Ground-state energy of a 13:1 mixture of point ions with Z = 3 and 4 in 3 dimensions

Classical point ions of the species P and Q, with charges Z = 3 and 4, fill space in the proportions 13:1. The pair energy is Z_i Z_j/r. A rigid background of charge density −1 neutralizes them, so a formula unit takes the volume 43. Bound E₀, the infimum of the energy per formula unit P₁₃Q over all periodic arrangements, with any cell.

Bounds are rounded outwards (lower ones down, upper ones up). Gaps and other differences come from the printed bounds.

Spread each charge over a ball of radius a. That can only lower the repulsions, and the smeared system's field energy is nonnegative. Undoing the self-energy and the change in the background's attraction leaves −3Z²/(5a) − 2πZa²/5 per particle (Onsager, Lieb and Narnhofer). With one radius for all, the best volume is ΣZ²/ΣZ = 133/43, so a = 0.9039 and E₀ ≥ −132.433 (bounds use the unrounded a). It's better to let each cover just the background that it neutralizes, which gives −0.9Z²/a:
species | a | bound per particle | number
P | 0.89470 | −9.05332 | 13
Q | 0.98475 | −14.62308 | 1
The sum is E₀ ≥ −132.317.

Neutral crystals can coexist as thick slabs, and their energies add. The table gives Ewald energies per particle. It has the pure crystals and the best compounds tried (overall or for this composition), whose free parameters are tuned within a range.
formula | structure type | if unmixed | change | value, at most
P | bcc | – | – | −9.01236
Q | bcc | – | – | −14.55693
PQ | CsCl | −11.78465 | −0.00078 | −11.78543
PQ₂ | MoSi₂ (c/a = 3.13) | −12.70874 | −0.00019 | −12.70893
P₂Q | MoSi₂ (c/a = 3.07) | −10.86055 | −0.00028 | −10.86083
P₃Q | BiF₃ | −10.39850 | 0.0074 | −10.39114
P₁₃Q | NaZn₁₃ | −9.40840 | 0.18 | −9.22666
The lowest combination with the right composition is 12 P + PQ, with E ≤ −131.719. Here PQ is Pm-3m with a = 1.913, P at (0, 0, 0), Q at (1/2, 1/2, 1/2). This state is 0.598 above the better smearing bound. Overlaps account (from unrounded values) for 26.4% (P–P), 5.2% (P–Q) and under 0.1% (Q–Q), and field energy for the rest.

More generally, replace each pair energy by a smooth h_ij(r) that is no larger. If the matrix of Fourier transforms ĥ_ij(k) is positive semidefinite, the sum of h over all pairs and self-pairs is a sum of squares over k, so keeping k = 0 alone gives E₀ ≥ [Σ n_i n_j ∫(h_ij − v_ij)/43 − Σ n_i h_ii(0)]/2, where n = 13, 1 and v_ij is the true pair energy. A semidefinite program takes h_ij as a Gaussian-smoothed pair energy plus a polynomial in r² times a Gaussian, and interval arithmetic verifies it. Its dual is the relaxed optimum, a set of neighbour shells (uncertified, and counted only above 0.02 neighbours) that no crystal need have. The uniform balls aren't among these functions, which is why a low degree can do worse. The table has the nearest shell of each kind of pair. Gaps are relative to the size of the upper bound.
method | P around P | Q around P | Q around Q | lower bound | gap | seconds (per Gaussian width)
one radius | – | – | – | −132.433 | 0.54% | –
own radii | – | – | – | −132.317 | 0.45% | –
degree 3 | 13.9 at 1.67 | 0.82 at 1.78 | 5.85 at 1.88 | −132.369 | 0.49% | 0.2
degree 7 | 12.9 at 1.65 | 0.59 at 1.74 | 6.92 at 1.83 | −132.103 | 0.29% | 0.4
degree 15 | 12.1 at 1.65 | 1.16 at 1.73 | 9.56 at 2.91 | −132.074 | 0.27% | 0.8
degree 25 | 12.1 at 1.65 | 1.15 at 1.73 | 13 at 2.90 | −132.073 | 0.27% | 1.6
So −132.073 ≤ E₀ ≤ −131.719. For comparison, P has 8 P around P at 1.57; PQ has 6 P around P at 1.91, 8 Q around P at 1.66 and 6 Q around Q at 1.91.

Do the species mix? For one species with Z = 1 at density 1, the same method proves an energy ε of at least −1.44811 per particle. By scaling, a fully separated state, whatever its crystals, has E ≥ Σ n Z^(5/3) ε ≥ −132.072, and the pure crystals above give E ≤ −131.717. No trial state here is below −132.072, so the bounds only show that mixing saves at most 0.356 per formula unit.